A lower bound worked in full for silanol (H₃SiOH), (4e, 4o)

The model geometry is Cs, with these bond lengths in Å: Si–O 1.66; O–H1 0.96; Si–H2, Si–H3 1.49; Si–H4 1.48. Angles: H4–Si–O 106°, H2–Si–O 112°, H1–O–Si 120°. Dihedrals: H2–Si–O–H1 61°, H4–Si–O–H1 180°. H is the Coulomb Hamiltonian of 4 electrons in the 4 natural orbitals of a ¹A′ CASSCF/def2-SVP solution, with 11 inner orbitals (9 a′, 2 a″) kept full.

Orbitals (Cs labels; main atomic weights):
1 (a′): σ(Si–H2, Si–H3); H2/H3 1s 53%, Si 3s 22%
2 (a″): σ(Si–H2, Si–H3); H2/H3 1s 62%, Si 3p 35%
3 (a′): σ*(Si–H2, Si–H3); H2/H3 1s 44%, Si 3s 34%
4 (a″): σ*(Si–H2, Si–H3); Si 3p 48%, H2/H3 1s 36%, non-valence 14%

With E_pq = Σ_σ a†_pσ a_qσ, and leaving out the constant energy of the nuclei and inner orbitals, H = Σ h_pq E_pq + ½ Σ (pq|rs)(E_pq E_rs − δ_qr E_ps). The integrals below, rounded to whole millihartrees (mEh), define this finite model, whose lower bounds say nothing about the continuum. Those not related to them by permutation symmetry are zero.
h₁₁ = −1708, h₂₂ = −1584, h₃₃ = −1034, h₄₄ = −824, h₁₃ = 25, h₂₄ = 38
(11|11) = 439, (22|22) = 425, (33|33) = 469, (44|44) = 439, (11|22) = 422, (11|33) = 440, (11|44) = 413, (22|33) = 427, (22|44) = 417, (33|44) = 436
(12|12) = 160, (13|13) = 83, (14|14) = 52, (23|23) = 82, (24|24) = 78, (34|34) = 150
(11|24) = −23, (12|14) = −40, (12|23) = 83, (12|34) = −144, (13|22) = 29, (13|24) = −69, (13|33) = 18, (13|44) = 21, (14|23) = −60, (14|34) = 51, (22|24) = −34, (23|34) = −90, (24|33) = −46, (24|44) = −22

Enclose its lowest singlet energy E by a trial state and a certificate short enough to check.

Energy bounds are rounded outwards (lower ones down, upper ones up), and floors on eigenvalues and the certificate's constant are rounded down. Gaps come from the printed energies.

The determinant Φ with occupations |2200⟩ has E₀ = 2h₁₁ + 2h₂₂ + (11|11) + (22|22) + 4(11|22) − 2(12|12) = −4352. These orthogonal functions have its spin:
E₃₂²Φ/2, with coupling to Φ (23|23) = 82, lies −2h₂₂ + 2h₃₃ − (22|22) + (33|33) − 4(11|22) + 4(11|33) + 2(12|12) − 2(13|13) = 1370 above it
E₃₁E₄₂Φ, with squared norm 4 and coupling to Φ 4(13|24) − 2(14|23) = −156
E₃₁²Φ/2, with coupling to Φ (13|13) = 83
E₄₂²Φ/2, with coupling to Φ (24|24) = 78
E₄₁²Φ/2, with coupling to Φ (14|14) = 52
On Φ and these, H − E₀ has the lower triangle [0; 82, 1370; −156, 408, 6784; 83, 160, 12, 1554; 78, 150, 12, 0, 1714; 52, 0, 408, 150, 160, 1912]. The coefficients 1, −0.06, 0.03, −0.04, −0.04, −0.03 give E ≤ −4352 − 17.2416/1.0113 ≤ −4369.04. Full CI, which is numerically exact, gives E ≤ −4378.668, so the correlation energy E₀ − E is 26.668 mEh.

On 4 electrons, H is a sum over pairs of K = (h + h′)/3 + v, where h and h′ act on the pair's two electrons and v is their repulsion. A singlet has on average 3 singlet and 3 triplet pairs. Each costs at least K's lowest eigenvalue for its spin (the D condition). The normalized pair 11 has 2×(−1708)/3 + 439 = −699.7, and 12 has (−1708 − 1584)/3 + 422 ± 160. Here are K's blocks, as rounded lower triangles, each with a floor on its eigenvalues that was proved by exact elimination.
Singlet 11, 13, 22, 24, 33, 44: [−699.7; 11.8, −391.0; 160.0, 117.4, −631.0; −56.6, −204.0, −30.2, −307.7; 83.0, 37.2, 82.0, −127.3, −220.3; 52.0, 72.1, 78.0, −13.2, 150.0, −110.3] ≥ −845.3
Singlet 12, 14, 23, 34: [−515.3; −50.3, −379.0; 120.3, −213.0, −363.7; −129.0, 80.3, −123.3, −33.3] ≥ −618.5
Triplet 12, 14, 23, 34: [−835.3; 29.7, −483.0; 45.7, −75.0, −527.7; −9.0, −21.7, −56.7, −333.3] ≥ −846.7
Triplet 13, 24: [−557.0; −84.0, −463.7] ≥ −606.5
So E ≥ −3×845.3 − 3×846.7 = −5076.0, a gap of 2615% of the correlation energy.

Holes give the Q condition. The full shell has the Fock elements F₁₁ = −1708 + 439 + 2×422 − 160 + 2×440 − 83 + 2×413 − 52 = 986, F₂₂ = −1584 + 425 + 2×422 − 160 + 2×427 − 82 + 2×417 − 78 = 1053, F₃₃ = −1034 + 469 + 2×440 − 83 + 2×427 − 82 + 2×436 − 150 = 1726, F₄₄ = −824 + 439 + 2×413 − 52 + 2×417 − 78 + 2×436 − 150 = 1867, F₁₃ = 9 and F₂₄ = −26, and the energy tr(h + F) = 482. Its 4 holes have −F for h and the same repulsion, and form 3 singlet and 3 triplet pairs.
Singlet 11, 13, 22, 24, 33, 44: [−218.3; −4.2, −381.0; 160.0, 117.4, −277.0; −56.6, −204.0, −35.8, −478.3; 83.0, 21.2, 82.0, −127.3, −681.7; 52.0, 72.1, 78.0, −18.9, 150.0, −805.7] ≥ −925.4
Singlet 12, 14, 23, 34: [−97.7; −54.3, −486.0; 109.0, −213.0, −417.3; −129.0, 69.0, −127.3, −611.7] ≥ −695.0
Triplet 12, 14, 23, 34: [−417.7; 25.7, −590.0; 57.0, −75.0, −581.3; −9.0, −33.0, −52.7, −911.7] ≥ −926.0
Triplet 13, 24: [−547.0; −84.0, −634.3] ≥ −685.4
So E ≥ 482 − 3×925.4 − 3×926.0 = −5072.2, a gap of 2601%.

Subtracting squares first does better. Let γ_pq = ⟨E_pq⟩ and Γ_pq,rs = Σ_στ ⟨a†_pσ a†_qτ a_sτ a_rσ⟩ = Γ_qp,sr = Γ_rs,pq in a real state, so that ⟨H⟩ = Σ h_pq γ_pq + ½ Σ (pr|qs) Γ_pq,rs. ‖B‖² is ⟨B†B⟩ summed over any spin components, P†_pq = a†_p↑a†_q↓ + a†_q↑a†_p↓ (one term if p = q), and σ_pq = a†_p σ a_q with Pauli's matrices.
s₁ = ‖P†₁₂ + 0.42P†₂₃ − 0.23P†₁₄ − 0.09P†₃₄‖² = 2.4748 − 1.0529γ₁₁ − 1.1764γ₂₂ − 0.1845γ₃₃ − 0.061γ₄₄ − 0.8814γ₁₃ + 0.5356γ₂₄ + Γ₁₂,₁₂ + Γ₁₂,₂₁ + 0.0529Γ₁₄,₁₄ + 0.0529Γ₁₄,₄₁ + 0.1764Γ₂₃,₂₃ + 0.1764Γ₂₃,₃₂ + 0.0081Γ₃₄,₃₄ + 0.0081Γ₃₄,₄₃ − 0.46Γ₁₂,₁₄ + 0.84Γ₁₂,₂₃ + 0.84Γ₁₂,₃₂ − 0.18Γ₁₂,₃₄ − 0.46Γ₁₂,₄₁ − 0.18Γ₁₂,₄₃ − 0.1932Γ₁₄,₂₃ − 0.1932Γ₁₄,₃₂ + 0.0414Γ₁₄,₃₄ + 0.0414Γ₁₄,₄₃ − 0.0756Γ₂₃,₃₄ − 0.0756Γ₂₃,₄₃
s₂ = ‖P†₂₂ + 0.98P†₁₁ + 0.13P†₃₃ + 0.08P†₄₄‖² = 1.9837 − 0.9604γ₁₁ − γ₂₂ − 0.0169γ₃₃ − 0.0064γ₄₄ + 0.4802Γ₁₁,₁₁ + 0.5Γ₂₂,₂₂ + 0.00845Γ₃₃,₃₃ + 0.0032Γ₄₄,₄₄ + 0.98Γ₁₁,₂₂ + 0.1274Γ₁₁,₃₃ + 0.0784Γ₁₁,₄₄ + 0.13Γ₂₂,₃₃ + 0.08Γ₂₂,₄₄ + 0.0104Γ₃₃,₄₄
s₃ = ‖P†₁₃ + 0.61P†₂₂ − 0.59P†₂₄ + 0.03P†₃₃‖² = 3.0692 − γ₁₁ − 0.7202γ₂₂ − 1.0009γ₃₃ − 0.3481γ₄₄ − 0.06γ₁₃ + 0.7198γ₂₄ + Γ₁₃,₁₃ + Γ₁₃,₃₁ + 0.18605Γ₂₂,₂₂ + 0.3481Γ₂₄,₂₄ + 0.3481Γ₂₄,₄₂ + 0.00045Γ₃₃,₃₃ + 1.22Γ₁₃,₂₂ − 1.18Γ₁₃,₂₄ + 0.06Γ₁₃,₃₃ − 1.18Γ₁₃,₄₂ − 0.7198Γ₂₂,₂₄ + 0.0183Γ₂₂,₃₃ − 0.0354Γ₂₄,₃₃
s₄ = ‖P†₁₁ + 0.66P†₁₃ − 0.44P†₂₄ + 0.1P†₃₃‖² = 2.2684 − 1.4356γ₁₁ − 0.1936γ₂₂ − 0.4456γ₃₃ − 0.1936γ₄₄ − 1.452γ₁₃ + 0.5Γ₁₁,₁₁ + 0.4356Γ₁₃,₁₃ + 0.4356Γ₁₃,₃₁ + 0.1936Γ₂₄,₂₄ + 0.1936Γ₂₄,₄₂ + 0.005Γ₃₃,₃₃ + 1.32Γ₁₁,₁₃ − 0.88Γ₁₁,₂₄ + 0.1Γ₁₁,₃₃ − 0.5808Γ₁₃,₂₄ + 0.132Γ₁₃,₃₃ − 0.5808Γ₁₃,₄₂ − 0.088Γ₂₄,₃₃
s₅ = ‖σ₃₄ − 0.87σ₁₂ + 0.55σ₄₃ − 0.45σ₂₁‖² = 0.6075γ₁₁ + 2.2707γ₂₂ + 0.9075γ₃₃ + 3γ₄₄ − 1.9188Γ₁₂,₁₂ − 0.9594Γ₁₂,₂₁ − 2.605Γ₃₄,₃₄ − 1.3025Γ₃₄,₄₃ − 2.349Γ₁₁,₂₂ + 1.857Γ₁₃,₂₄ + 3.714Γ₁₃,₄₂ + 2.235Γ₁₄,₂₃ + 4.47Γ₁₄,₃₂ − 3.3Γ₃₃,₄₄
s₆ = ‖P†₂₃ − 0.79P†₁₄ − 0.6P†₁₂ + 0.04P†₃₄‖² = 3.9714 − 0.9841γ₁₁ − 1.36γ₂₂ − 1.0016γ₃₃ − 0.6257γ₄₄ + 1.2632γ₁₃ − 1.028γ₂₄ + 0.36Γ₁₂,₁₂ + 0.36Γ₁₂,₂₁ + 0.6241Γ₁₄,₁₄ + 0.6241Γ₁₄,₄₁ + Γ₂₃,₂₃ + Γ₂₃,₃₂ + 0.0016Γ₃₄,₃₄ + 0.0016Γ₃₄,₄₃ + 0.948Γ₁₂,₁₄ − 1.2Γ₁₂,₂₃ − 1.2Γ₁₂,₃₂ − 0.048Γ₁₂,₃₄ + 0.948Γ₁₂,₄₁ − 0.048Γ₁₂,₄₃ − 1.58Γ₁₄,₂₃ − 1.58Γ₁₄,₃₂ − 0.0632Γ₁₄,₃₄ − 0.0632Γ₁₄,₄₃ + 0.08Γ₂₃,₃₄ + 0.08Γ₂₃,₄₃
s₇ = ‖E₂₄ − 0.62E₁₃ + 0.1E₄₂ − 0.09E₃₁‖² = 0.0081γ₁₁ + 0.01γ₂₂ + 0.3844γ₃₃ + γ₄₄ + 0.3925Γ₁₃,₃₁ + 1.01Γ₂₄,₄₂ + 0.1116Γ₁₁,₃₃ − 0.304Γ₁₂,₃₄ − 1.258Γ₁₄,₃₂ + 0.2Γ₂₂,₄₄
s₈ = ‖E₂₃ − 0.91E₁₄ + 0.09E₃₂ − 0.05E₄₁‖² = 0.0025γ₁₁ + 0.0081γ₂₂ + γ₃₃ + 0.8281γ₄₄ + 0.8306Γ₁₄,₄₁ + 1.0081Γ₂₃,₃₂ + 0.091Γ₁₁,₄₄ − 0.2638Γ₁₂,₄₃ − 1.829Γ₁₃,₄₂ + 0.18Γ₂₂,₃₃

In ⟨H⟩ − 260.3s₁ − 248.3s₂ − 125s₃ − 73s₄ − 36.9s₅ − 52.4s₆ − 124s₇ − 74s₈, these coefficients change:
constant: −2.4748×260.3 − 1.9837×248.3 − 3.0692×125 − 2.2684×73 − 3.9714×52.4 ≥ −1894.09
γ₁₁: −1708 + 1.0529×260.3 + 0.9604×248.3 + 125 + 1.4356×73 − 0.6075×36.9 + 0.9841×52.4 − 0.0081×124 − 0.0025×74 ≈ −937.7
γ₂₂: −1584 + 1.1764×260.3 + 248.3 + 0.7202×125 + 0.1936×73 − 2.2707×36.9 + 1.36×52.4 − 0.01×124 − 0.0081×74 ≈ −939.69
γ₃₃: −1034 + 0.1845×260.3 + 0.0169×248.3 + 1.0009×125 + 0.4456×73 − 0.9075×36.9 + 1.0016×52.4 − 0.3844×124 − 74 ≈ −926.81
γ₄₄: −824 + 0.061×260.3 + 0.0064×248.3 + 0.3481×125 + 0.1936×73 − 3×36.9 + 0.6257×52.4 − 124 − 0.8281×74 = −1012.08
γ₁₃: 50 + 0.8814×260.3 + 0.06×125 + 1.452×73 − 1.2632×52.4 ≈ 326.73
γ₂₄: 76 − 0.5356×260.3 − 0.7198×125 + 1.028×52.4 ≈ −99.52
Γ₁₁,₁₁: 219.5 − 0.4802×248.3 − 0.5×73 ≈ 63.77
Γ₁₂,₁₂: 422 − 260.3 + 1.9188×36.9 − 0.36×52.4 ≈ 213.64
Γ₁₂,₂₁: 160 − 260.3 + 0.9594×36.9 − 0.36×52.4 ≈ −83.76
Γ₁₃,₁₃: 440 − 125 − 0.4356×73 ≈ 283.2
Γ₁₃,₃₁: 83 − 125 − 0.4356×73 − 0.3925×124 ≈ −122.47
Γ₁₄,₁₄: 413 − 0.0529×260.3 − 0.6241×52.4 ≈ 366.53
Γ₁₄,₄₁: 52 − 0.0529×260.3 − 0.6241×52.4 − 0.8306×74 ≈ −55.94
Γ₂₂,₂₂: 212.5 − 0.5×248.3 − 0.18605×125 ≈ 65.09
Γ₂₃,₂₃: 427 − 0.1764×260.3 − 52.4 ≈ 328.68
Γ₂₃,₃₂: 82 − 0.1764×260.3 − 52.4 − 1.0081×74 ≈ −90.92
Γ₂₄,₂₄: 417 − 0.3481×125 − 0.1936×73 ≈ 359.35
Γ₂₄,₄₂: 78 − 0.3481×125 − 0.1936×73 − 1.01×124 ≈ −104.89
Γ₃₃,₃₃: 234.5 − 0.00845×248.3 − 0.00045×125 − 0.005×73 ≈ 231.98
Γ₃₄,₃₄: 436 − 0.0081×260.3 + 2.605×36.9 − 0.0016×52.4 ≈ 529.93
Γ₃₄,₄₃: 150 − 0.0081×260.3 + 1.3025×36.9 − 0.0016×52.4 ≈ 195.87
Γ₄₄,₄₄: 219.5 − 0.0032×248.3 ≈ 218.71
Γ₁₁,₁₃: −1.32×73 = −96.36
Γ₁₁,₂₂: 160 − 0.98×248.3 + 2.349×36.9 ≈ 3.34
Γ₁₁,₂₄: −80 + 0.88×73 = −15.76
Γ₁₁,₃₃: 83 − 0.1274×248.3 − 0.1×73 − 0.1116×124 ≈ 30.23
Γ₁₁,₄₄: 52 − 0.0784×248.3 − 0.091×74 ≈ 25.8
Γ₁₂,₁₄: −46 + 0.46×260.3 − 0.948×52.4 ≈ 24.06
Γ₁₂,₂₃: 166 − 0.84×260.3 + 1.2×52.4 ≈ 10.23
Γ₁₂,₃₂: 58 − 0.84×260.3 + 1.2×52.4 ≈ −97.77
Γ₁₂,₃₄: −138 + 0.18×260.3 + 0.048×52.4 + 0.304×124 ≈ −50.93
Γ₁₂,₄₁: −80 + 0.46×260.3 − 0.948×52.4 ≈ −9.94
Γ₁₂,₄₃: −120 + 0.18×260.3 + 0.048×52.4 + 0.2638×74 ≈ −51.11
Γ₁₃,₂₂: 166 − 1.22×125 = 13.5
Γ₁₃,₂₄: −288 + 1.18×125 + 0.5808×73 − 1.857×36.9 ≈ −166.62
Γ₁₃,₃₃: 36 − 0.06×125 − 0.132×73 ≈ 18.86
Γ₁₃,₄₂: −120 + 1.18×125 + 0.5808×73 − 3.714×36.9 + 1.829×74 ≈ 68.2
Γ₁₄,₂₃: −288 + 0.1932×260.3 − 2.235×36.9 + 1.58×52.4 ≈ −237.39
Γ₁₄,₃₂: −138 + 0.1932×260.3 − 4.47×36.9 + 1.58×52.4 + 1.258×124 ≈ −13.87
Γ₁₄,₃₄: 42 − 0.0414×260.3 + 0.0632×52.4 ≈ 34.54
Γ₁₄,₄₃: 102 − 0.0414×260.3 + 0.0632×52.4 ≈ 94.54
Γ₂₂,₂₄: −68 + 0.7198×125 ≈ 21.98
Γ₂₂,₃₃: 82 − 0.13×248.3 − 0.0183×125 − 0.18×74 ≈ 34.11
Γ₂₂,₄₄: 78 − 0.08×248.3 − 0.2×124 ≈ 33.34
Γ₂₃,₃₄: −180 + 0.0756×260.3 − 0.08×52.4 ≈ −164.51
Γ₂₃,₄₃: −92 + 0.0756×260.3 − 0.08×52.4 ≈ −76.51
Γ₂₄,₃₃: −180 + 0.0354×125 + 0.088×73 ≈ −169.15
Γ₃₃,₄₄: 150 − 0.0104×248.3 + 3.3×36.9 ≈ 269.19
Sharing each, unrounded, among its equal moments gives new integrals, and a new K.
Singlet 11, 13, 22, 24, 33, 44: [−497.60; 8.87, −460.77; 3.34, 9.55, −496.27; −11.14, −49.21, −7.92, −396.12; 30.23, 90.35, 34.11, −119.61, −153.91; 25.80, 72.12, 33.34, −54.57, 269.19, −237.31] ≥ −500.53
Singlet 12, 14, 23, 34: [−495.92; −9.52, −339.34; 10.68, −125.63, −384.40; −51.02, 118.99, −137.10, 79.51] ≥ −500.46
Triplet 12, 14, 23, 34: [−328.40; 0.41, −227.46; −0.46, −111.76, −202.57; 0.09, 24.46, −27.41, −312.23] ≥ −328.41
Triplet 13, 24: [−215.83; −117.41, −186.35] ≥ −319.43
So E ≥ −1894.09 − 3×500.53 − 3×328.41 = −4380.91, a gap of 8.4%, and with the short trial state −4380.91 ≤ E ≤ −4369.04.

What each square buys, with the weights optimized afresh each time:
square | E ≥ with those up to it | E ≥ with all but it
s₁ | −4727 | −4737
s₂ | −4498.9 | −4692
s₃ | −4439.8 | −4447.3
s₄ | −4407.2 | −4411.1
s₅ | −4399.6 | −4406.4
s₆ | −4388.4 | −4398.8
s₇ | −4383.5 | −4388.4
s₈ | −4380.8 | −4383.5

A semidefinite program over all squares of aa, a†a† and a†a (DQG) certifies −4378.809 (a gap of 0.53%, in 0.05 s). Adding T1 and T2′, the sums of two squares of cubic operators whose three-electron terms cancel, gives −4378.669 (exact but for rounding).